6 repelling beads joined by 8 springs into two beads bridged by strands of 2, 2, 2 and 2 springs

Classical beads a to f move in a plane. Each of the springs ab, ad, ae, af, bc, cd, ce, cf has the energy r²/2, and each of the 15 pairs of beads adds 1/r, r being their distance. Springs can cross. Enclose the lowest energy E₀.

Bounds are rounded outwards (lower ones down, upper ones up), the best c down, and energies in other dimensions up. Unless stated otherwise, gaps come from the printed bounds, and shares of the gap are rounded so that they add up.

For any w > 0, 1/r ≥ m(w) − wr²/2 with m = (3/2)w^(1/3), and equality at w = 1/r³. Giving each pair a weight w leaves Σ m(w) plus a quadratic form in the positions, with the matrix Ω = L − L(w), where L is the springs' graph Laplacian and L(w) that of the weights. So Ω ⪰ 0 proves E₀ ≥ Σ m(w).

Equal weights. The degrees are 4, 2, 4, 2, 2, 2, and det(λ − L) = λ(λ − 2)³(λ − 4)(λ − 6). Its lowest nonzero root, 2, must cover the eigenvalue 6w of L(w), so w = 0.3333 (rounded down) and E₀ ≥ 15.60.

Paths. There are 8, 7 pairs at graph distances D = 1, 2. Try w = c/D³. By Cauchy–Schwarz a pair's r² is at most D times the sum of r² along a shortest path, so it loads each spring there by c/D², shared equally among such paths. The loads, divided by c, are
ab ad ae af bc cd ce cf: 1 + (7/4)/4 = 1.4375
Loads up to 1 keep Ω ⪰ 0, so c ≈ 0.6957. The unrounded c gives m ≈ 1.3291, 0.6645 and E₀ ≥ 15.28. Testing Ω directly allows c = 0.8, for 16.01.

Free weights. E is convex in the Gram matrix of the beads, so its minimum in 5 dimensions is easy to find, and its unrounded distances give the best w, here rounded down.
pairs | D | r | w | m | r in 2D
ab ad ae af bc cd ce cf | 1 | 1.182 | 0.604 | 1.2680 | 0.95–1.42
ac | 2 | 1.082 | 0.79 | 1.3867 | 0.82
bd be bf de df ef | 2 | 1.717 | 0.197 | 0.8728 | 1.35–2.27
Ω has the diagonal 0.794, 0.201, 0.794, 0.201, 0.201, 0.201, and exact elimination finds only the positive pivots 0.794, 0.003, 0.007, 0.003, 0.002. So E₀ ≥ 16.76. Weights of 14 digits (<0.01 s) give 16.77, and with the best of 150 descents in 2D,
16.77 ≤ E₀ ≤ 17.54.

Relative to the upper bound, the gap is 11% with equal weights, 13% with paths, 8.7% with the best c and 4.4% with free weights. The relaxed optimum spans 4 dimensions (numerically), with Σx² = 1.47, 1.47, 1.47, 0.585 along its principal axes. The trial has Σx² = 3.35, 2.16. Of the gap, from unrounded values, under 0.1% is the quadratic form Ω, and the tangents lose over 99.9%, led by the rows of ab (53.1%), bd (33.8%) and ac (13.1%). The best energies found in 1D (20.87) and in 3D (16.93) obey the same bound.